Temple and Schur bounds for Fe₄ as a three-armed star

All 4 sites are Fe³⁺ (s = 5/2). H = Σ J Sᵢ·Sⱼ over 3 bonds (model values, cm⁻¹):
J = 34 on 1–2
J = 30 on 1–3, 1–4
Bound E(S), the lowest energy of total spin S, and find the ground state's spin.

Bounds are rounded outwards (lower ones down, upper ones up), and the squared elements w and the terms of Schur's sum are rounded up. Errors and differences come from the printed numbers.

With S(…) summing spins, H is H₀ = 30 S₁·S(2,3,4) plus V = 4 S₁·S₂. If S(2,4) and S(2,3,4) have spins a and b, H₀ has Kambe's levels ε = −15 b(b+1) + 15 S(S+1) − 131.25. Also 4 S₁·S₂ ≥ −4×(5/2)×(5/2 + 1) = −35.

By Weyl, a sector's nth level is at least its nth ε − 35; ρ is this bound for n = 2. Its first Kambe state has ⟨H⟩ = η ≥ E, where each bond of V adds J × projection factors × the dot product of the groups it joins. V's squared elements w to other states follow from 6j symbols, and only nonzero ones are listed. Temple gives E ≥ η − Σw/(ρ − η) if η < ρ. The Schur complement gives E ≥ L if L < ρ and Σ w/(ε − 35 − L) ≤ η − L.

S = 5, 21 multiplets: (a, b) = (5, 15/2) at ε = −637.5, (4, 13/2) at −412.5, (5, 13/2) at −412.5, (3, 11/2) at −217.5, …
  η = −637.5 + 4×(1/3)×(−85/4) = −3995/6, between −665.8334 and −665.8333, and ρ = −447.5.
  To (4, 13/2) at −412.5: w = 4²×50/21 < 38.1
  To (5, 13/2) at −412.5: w = 4²×50/63 < 12.7
  Temple: E ≥ −665.8334 − 50.8/218.3333 ≥ −666.067.
  Schur: L = −666.066 works, as 38.1/218.566 + 12.7/218.566 ≤ 0.1744 + 0.0582 = 0.2326 ≤ 0.2326.

S = 4, 24 multiplets: (a, b) = (4, 13/2) at ε = −562.5, (5, 13/2) at −562.5, (3, 11/2) at −367.5, (4, 11/2) at −367.5, …
  η = −562.5 + 4×(4/13)×(−75/4) = −15225/26, between −585.577 and −585.5769. The lowest ε is degenerate, so Weyl's E ≥ −597.5 stands.

Diagonalization certifies −666.047055 ≤ E(5) ≤ −666.047054. Errors from that upper end, relative to η − E ≈ −665.8333 + 666.047054 = 0.213754, with Schur and Ritz keeping the lowest Kambe states exactly:
  Weyl: ≥ −672.5 (3019%)
  Temple: ≥ −666.067 (9.3%)
  1 state: ≥ −666.066 (8.9%), ≤ −665.8333 (100%)
  3 states: ≥ −666.047079 (0.012%), ≤ −666.04672 (0.16%)
Second-order perturbation theory, −665.8333 − 38.1/225 − 12.7/225 ≈ −666.059, is too low by 5.6% of η − E.

For other spins Weyl gives E(3) ≥ −522.5 from (3, 11/2), E(6) ≥ −492.5 from (5, 15/2), E(2) ≥ −447.5 from (2, 9/2), and no less for the rest. So S = 5 is lowest, by between −597.5 + 666.047054 = 68.547054 and −585.5769 + 666.047055 = 80.470155 cm⁻¹.